Proving Temple's hypothesis for ¹A₁, ³B₂ and ¹B₂ in Li₂⁴⁺ beside a charge −1 (isosceles triangle with apex angle 120°, R = 1.25 bohr)

Two electrons move in the continuum around fixed point charges: Li(1) and Li(2) are each a distance R from X, at an angle of 120°, where R = 1.25. In atomic units Ĥ = h₁ + h₂ + 1/r₁₂, with h = −∇²/2 − 3/r_Li(1) + 1/r_X − 3/r_Li(2). Energies omit the Coulomb energy among the centres, −2·3/1.25 + 9/2.165 ≈ −0.643. The point group is C2v, with Li(1) at (0, 1.08, −0.09), X at (0, 0, 0.54) and Li(2) at (0, −1.08, −0.09). In each of the sectors ¹A₁ (totally symmetric), ³B₂ (transforming like y) and ¹B₂, the levels are E₀ ≤ E₁ ≤ …, with each multiplet counted once. How much repulsion must a bound on E₁ keep for Temple's inequality to bound E₀?

Bounds are rounded outwards (lower ones and ρ down, upper ones up). Gaps and widths come from the printed numbers, and the gaps are rounded up.

For a normalized ψ of K symmetrized correlated Gaussians, λ = ⟨Ĥ⟩ is an upper bound and r = (Ĥ − λ)ψ is the residual. If λ < ρ ≤ E₁, then (Ĥ − E₀)(Ĥ − ρ) ≥ 0, which gives Temple's E₀ ≥ λ − ‖r‖²/(ρ − λ). Even with half its kinetic energy, h is certified to stay above −11.5. So with T the electrons' kinetic energy and any s > 0, Ĥ + c ≥ (T + s)/2 for c = 23 + s/2. Dividing the product by Ĥ + c discounts the residual's short wavelengths, and gives the weighted bound E₀ ≥ λ − μ(ρ + c)/(ρ − λ) for a certified μ ≥ 2⟨r|(T + s)⁻¹|r⟩. Both norms are rounded up far enough to cover the rounding of λ.

The states of h below −0.75 are counted by the eigenvalues above 1 of its Birman–Schwinger kernel. Expanding that in 1950 Sturmians, with a bound on the rest, shows that eigenvalue number 24 is at most 0.965, so there are only 23: 9×a₁ + 7×b₂ + 4×b₁ + 3×a₂. Gaussian orbitals |i⟩ approximate those, and 3×a₁ + b₁ + 3×b₂ + a₂ more, marked °, allow for correlation. Bounds on their residuals prove h ≥ Σ eᵢ|i⟩⟨i| − 0.75(1 − P), where P projects on all 31. These are the main ones used below, with their radius about the centre of |charge|, their mean inverse distance from each kind of centre (which shows where they sit) and their e:

orbital | √⟨r²⟩ | ⟨1/r_Li(1)⟩ | ⟨1/r_X⟩ | e
1a₁ | 1.21 | 1.70 | 0.81 | −5.140
1b₂ | 1.24 | 1.75 | 0.78 | −5.045
2a₁ | 1.66 | 0.73 | 0.61 | −2.056
3a₁ | 1.9 | 0.64 | 0.80 | −1.721
4a₁ | 2.5 | 0.55 | 0.48 | −1.665
2b₂ | 2.6 | 0.56 | 0.42 | −1.580
3b₂ | 2.3 | 0.57 | 0.53 | −1.467
12a₁° | 2.5 | 1.30 | 0.62 | −0.023
10b₂° | 2.3 | 1.69 | 0.67 | 0.164

Without repulsion a configuration has its bare energy, the sum of its e. A state with an electron outside P is only known to lie above −5.140 − 0.75 = −5.890, a ceiling on every bound from these orbitals. Bazley's projection restores part of the repulsion: by Cauchy–Schwarz, 1/r₁₂ is at least the operator that is (Q r₁₂ Q)⁻¹ on a set Q of configurations and 0 elsewhere, so that replacement lowers every level. A bound is set either by an eigenvalue of the matrix inside Q or by something left outside. Q starts from the lowest two configurations. Each later step adds the lowest one outside if that holds the bound down, and otherwise the one that gains most at that step. The first few give a certificate: with their bare energies D on a diagonal and a rounded matrix M ≥ Q r₁₂ Q, completing squares in D + M⁻¹ − x leaves as many negative ones as there are eigenvalues below x. That is done with the exact M⁻¹ and shown rounded, without terms under 0.0005, and rounding M and x can leave it a little below the table's row for the same configurations. The conclusions use each table's last row, and not these short certificates. Each table also shows how far below λ the two bounds on E₀ fall with that ρ, rounded up.

¹A₁ has 12·13/2 (a₁⊗a₁) + 10·11/2 (b₂⊗b₂) + 5·6/2 (b₁⊗b₁) + 4·5/2 (a₂⊗a₂) = 158 configurations. With K = 128 (12 s), λ = −9.7279671, ‖r‖² = 0.469, s = 5, c = 25.5 and μ = 4.20×10⁻⁶.

added to Q | its bare energy | ρ set by | ρ | ρ − λ | Temple gap | weighted gap
nothing |  | (1b₂)² | −10.090 | −0.3620329 | no bound | no bound
(1a₁)² | −5.140 − 5.140 = −10.280 | Q's matrix | −9.606 | 0.1219671 | 3.85 | 0.0005474
(1b₂)² | −5.045 − 5.045 = −10.090 | Q's matrix | −8.811 | 0.9169671 | 0.512 | 0.0000765
1a₁ 2a₁ | −5.140 − 2.056 = −7.196 | Q's matrix | −8.797 | 0.9309671 | 0.504 | 0.0000754
1b₂ 10b₂° | −5.045 + 0.164 = −4.881 | Q's matrix | −8.784 | 0.9439671 | 0.497 | 0.0000744
1b₂ 2b₂ | −5.045 − 1.580 = −6.625 | Q's matrix | −8.769 | 0.9589671 | 0.490 | 0.0000733
1a₁ 12a₁° | −5.140 − 0.023 = −5.163 | Q's matrix | −8.754 | 0.9739671 | 0.482 | 0.0000723
all 158 |  | Q's matrix | −8.612 | 1.1159671 | 0.421 | 0.0000636

In this order it takes one configuration to lift ρ above λ. For the first three, with x = −8.799:

rows of M | rows of M⁻¹, to four decimals | diagonal of D + M⁻¹ − x
1.484  −0.761  0.018 | 0.9133  0.4679  0.0431 | −0.5677
−0.761  1.504  −0.203 | 0.4679  0.9148  0.0972 | −0.3762
0.018  −0.203  1.824 | 0.0431  0.0972  0.5586 | 2.1616

The quadratic form is about 2.162(v₃ + 0.020v₁ + 0.045v₂)² − 0.569(v₁ − 0.820v₂)² + 0.0013v₂². Outside Q nothing is below 1a₁ 3a₁ at −6.861, so E₁ ≥ −8.799, against the table's −8.797.

³B₂ has 12·10 (a₁⊗b₂) + 5·4 (b₁⊗a₂) = 140 configurations. With K = 128 (12 s), λ = −9.7200977, ‖r‖² = 0.435, s = 5, c = 25.5 and μ = 2.07×10⁻⁶.

added to Q | its bare energy | ρ set by | ρ | ρ − λ | Temple gap | weighted gap
nothing |  | 1b₂ 2a₁ | −7.101 | 2.6190977 | 0.167 | 0.0000146
1a₁ 1b₂ | −5.140 − 5.045 = −10.185 | 1b₂ 2a₁ | −7.101 | 2.6190977 | 0.167 | 0.0000146
1b₂ 2a₁ | −5.045 − 2.056 = −7.101 | 1b₂ 3a₁ | −6.766 | 2.9540977 | 0.148 | 0.0000132
1b₂ 3a₁ | −5.045 − 1.721 = −6.766 | 1a₁ 2b₂ | −6.720 | 3.0000977 | 0.145 | 0.0000130
1a₁ 2b₂ | −5.140 − 1.580 = −6.720 | 1b₂ 4a₁ | −6.710 | 3.0100977 | 0.145 | 0.0000130
1b₂ 4a₁ | −5.045 − 1.665 = −6.710 | 1a₁ 3b₂ | −6.607 | 3.1130977 | 0.140 | 0.0000126
1a₁ 3b₂ | −5.140 − 1.467 = −6.607 | Q's matrix | −6.579 | 3.1410977 | 0.139 | 0.0000125
all 140 |  | Q's matrix | −6.549 | 3.1710977 | 0.138 | 0.0000124

Dropping the repulsion already gives ρ > λ. For the first three, with x = −6.577:

rows of M | rows of M⁻¹, to four decimals | diagonal of D + M⁻¹ − x
2.256  −0.151  −0.152 | 0.4481  0.0374  0.0344 | −3.1599
−0.151  1.913  −0.115 | 0.0374  0.5276  0.0315 | 0.0036
−0.152  −0.115  2.104 | 0.0344  0.0315  0.4795 | 0.2905

The quadratic form is about −3.160(v₁ − 0.012v₂ − 0.011v₃)² + 0.291(v₃ + 0.110v₂)² + 0.0005v₂². Outside Q nothing is below 1a₁ 2b₂ at −6.720, so E₁ ≥ −6.72.

¹B₂ has 12·10 (a₁⊗b₂) + 5·4 (b₁⊗a₂) = 140 configurations. With K = 256 (44 s), λ = −8.4711496, ‖r‖² = 0.279, s = 5, c = 25.5 and μ = 2.30×10⁻⁶.

added to Q | its bare energy | ρ set by | ρ | ρ − λ | Temple gap | weighted gap
nothing |  | 1b₂ 2a₁ | −7.101 | 1.3701496 | 0.204 | 0.0000309
1a₁ 1b₂ | −5.140 − 5.045 = −10.185 | 1b₂ 2a₁ | −7.101 | 1.3701496 | 0.204 | 0.0000309
1b₂ 2a₁ | −5.045 − 2.056 = −7.101 | 1b₂ 3a₁ | −6.766 | 1.7051496 | 0.164 | 0.0000253
1b₂ 3a₁ | −5.045 − 1.721 = −6.766 | 1a₁ 2b₂ | −6.720 | 1.7511496 | 0.160 | 0.0000247
1a₁ 2b₂ | −5.140 − 1.580 = −6.720 | 1b₂ 4a₁ | −6.710 | 1.7611496 | 0.159 | 0.0000246
1b₂ 4a₁ | −5.045 − 1.665 = −6.710 | 1a₁ 3b₂ | −6.607 | 1.8641496 | 0.150 | 0.0000234
1a₁ 3b₂ | −5.140 − 1.467 = −6.607 | Q's matrix | −6.556 | 1.9151496 | 0.146 | 0.0000228
all 140 |  | Q's matrix | −6.522 | 1.9491496 | 0.144 | 0.0000224

Dropping the repulsion already gives ρ > λ. For the first three, with x = −6.552:

rows of M | rows of M⁻¹, to four decimals | diagonal of D + M⁻¹ − x
0.734  −0.135  −0.076 | 1.3881  0.1065  0.0594 | −2.2449
−0.135  1.845  −0.154 | 0.1065  0.5536  0.0455 | 0.0046
−0.076  −0.154  2.053 | 0.0594  0.0455  0.4927 | 0.2787

The quadratic form is about −2.245(v₁ − 0.047v₂ − 0.026v₃)² + 0.280(v₃ + 0.172v₂)² + 0.0013v₂². Outside Q nothing is below 1a₁ 2b₂ at −6.720, so E₁ ≥ −6.72.

Below, E₀ is enclosed by λ and the smallest gap. Separate Ritz calculations bound E₁ from above. The width of E₀'s enclosure is given relative to the ionization energy (the ion's ground energy, from a separate trial function, less this level's upper bound: −5.139 + 9.727 = 4.588 for ¹A₁, −5.139 + 9.720 = 4.581 for ³B₂, −5.139 + 8.471 = 3.332 for ¹B₂).

sector | leading configurations of E₀ → E₁ (uncertified) | E₀ | width | E₁ | E₁ − E₀
¹A₁ | (1a₁)² (58%) → (1b₂)² (56%) | [−9.7280307, −9.7279671] | 0.0014% | [−8.612, −8.446] | [1.115, 1.283]
³B₂ | 1a₁ 1b₂ (over 99%) → 1b₂ 2a₁ (87%) | [−9.7201101, −9.7200977] | 0.00027% | [−6.549, −6.535] | [3.171, 3.186]
¹B₂ | 1a₁ 1b₂ (96%) → 1b₂ 2a₁ (70%) | [−8.4711720, −8.4711496] | 0.00067% | [−6.522, −6.500] | [1.949, 1.972]

The second Ritz value of ψ's Gaussians, −6.402 in ³B₂ and −6.383 in ¹B₂, is above E₁ and would be a false ρ. The lowest triplet is ³B₂, as the same methods give ³A₁ ≥ −6.637, ³B₁ ≥ −6.566 and ³A₂ ≥ −6.480.